Lowest energy at 5 flux quanta per cell in a rectangular lattice with plane group p2mg

A spinless charge in the infinite plane has H = (−i∇ − A)² + V, with

V = −0.1 C₁ − 0.1 C₂ + 0.05 C₃
C₁ = cos y
C₂ = sin x sin y
C₃ = cos 2x

The coordinates are the phases bᵢ·r of the cell's reciprocal basis, so ∇² = ∂x² + 1.5∂y², with energies in units of ħ²b₁²/2m. Reciprocal vectors G = (h, j) have integer entries, and |G|² = h² + 1.5j². Lengths are in units of 1/b₁. The field B = curl A is uniform, and B times the cell's area is 2π × 5. Bound the bottom E₀ of the spectrum.

Bounds are rounded outwards (lower ones down, upper ones up) unless marked ≈, and the factors exp(−X/2) and √(1 − exp(−X)) below are rounded up. Percentages come from the printed numbers.

The cell's area is 4π²/√1.5, so B ≈ 0.974621002, and without V the Landau levels are (2n + 1)B. Term by term V ≥ −(0.1×1 + 0.1×1 + 0.05×1) = −0.25, and subdividing the cell proves V ≥ v = −0.192. Hence E₀ ≥ B + v ≥ 0.7826. By the diamagnetic inequality, E₀ is also at least its value with no field, which plane waves put above −0.0047. To mix the two, let K = (−i∇ − A)² ≥ B and write H = 0.9K + (0.1K + V). The bracket is at least the bottom of −0.1∇² + V, which plane waves put above −0.0414. So E₀ ≥ 0.9B − 0.0414 ≥ 0.8357, better than either.

Let P project on the lowest Landau level. It turns a wave exp(iG·r) into exp(−X/2) times a unitary, with X = |G|²/2B. These are the waves of V and V²:

wave | G² | sum of coefficients' sizes ≤ | X | exp(−X/2) ≤
C₁ | 1.5 | 1 | 0.7695 | 0.681
C₂ | 2.5 | 1 | 1.283 | 0.527
C₃ | 4 | 1 | 2.052 | 0.359
C₄ = cos 2x cos y | 5.5 | 1 | 2.822 | 0.244
C₅ = cos 2y | 6 | 1 | 3.08 | 0.215
C₆ = sin x sin 2y | 7 | 1 | 3.59 | 0.167
C₇ = cos 2x cos 2y | 10 | 1 | 5.13 | 0.077
C₈ = sin 3x sin y | 10.5 | 1 | 5.39 | 0.068
C₉ = cos 4x | 16 | 1 | 8.21 | 0.017

So ‖PVP‖ ≤ 0.1×0.681 + 0.1×0.527 + 0.05×0.359 = 0.13875. Each wave leaks out of the level with amplitude √(1 − exp(−X)), so the squared coupling to higher levels is at most (0.1×0.733 + 0.1×0.851 + 0.05×0.934)² ≤ 0.0421. It's also at most ‖PV²P‖, and
V² = 0.00875 + 0.005 C₂ − 0.0025 C₃ − 0.01 C₄ + 0.0025 C₅ + 0.01 C₆ + 0.0025 C₇ − 0.005 C₈ + 0.00125 C₉
makes that at most 0.00875 + 0.005×0.527 + 0.0025×0.359 + 0.01×0.244 + 0.0025×0.215 + 0.01×0.167 + 0.0025×0.077 + 0.005×0.068 + 0.00125×0.017 ≤ 0.0175. The two blocks of H are at least B − 0.13875 ≥ 0.83587 and 3B + v ≥ 2.73186. The 2×2 matrix with that diagonal and squared coupling 0.0175 gives E₀ ≥ 0.8266, which is no improvement. From above, the level's Gaussian state damps each wave by exp(−X). Centred at (1/2, 1/6)π, where C₁ ≈ 0.866, C₂ ≈ 0.500 and C₃ ≈ −1.000, it gives E₀ ≤ 0.9143.

The unitaries for (1, 0) and (0, 1) commute up to exp(±2πi × 1/5), so they reduce to 5×5 clock and shift matrices, times phases exp(iθ₁) and exp(iθ₂). Now let P keep N levels. At each θ, Ritz's method gives an upper bound. Any E < (2N + 1)B + v is a lower one if no eigenvalue falls below it on subtracting [PV²P − (PVP)²]/[(2N + 1)B + v − E] (Schur). The best state's energy is stationary in θ, so a grid of half-spacing δ misses it by at most ½Σ|V(G)|(|h| + |j|)²δ² ≈ 0.350δ², an allowance that the lower bounds include.

N | (2N + 1)B + v | E₀ ≥ | E₀ ≤ | width/(B − E₀) | allowance for θ | time
1 | 2.73 | 0.8931 | 0.8958 | 3.4% | 4.7×10⁻⁵ | 0.3 s
2 | 4.68 | 0.89428 | 0.89525 | 1.2% | 5.3×10⁻⁶ | 1.1 s
4 | 8.58 | 0.894413 | 0.894442 | 0.036% | 5.3×10⁻⁶ | 1.5 s
8 | 16.38 | 0.8944169 | 0.8944224 | 0.0069% | 5.3×10⁻⁶ | 2.5 s

So 0.8944169 ≤ E₀ ≤ 0.8944224, and the lattice lowers the energy by between 0.0801986 and 0.0802042. The lowest level's upper bound alone finds 98% of the proved 0.0801986. At other fields:

flux quanta | B | E₀ | B − E₀
0 | 0 | [−0.0047, −0.0046] | [0.0046, 0.0047]
3 | 0.58477 | [0.5242, 0.5244] | [0.0603, 0.0606]
5 | 0.974621002 | [0.8944169, 0.8944224] | [0.0801986, 0.0802042]
10 | 1.94924 | [1.8407, 1.8410] | [0.1082, 0.1086]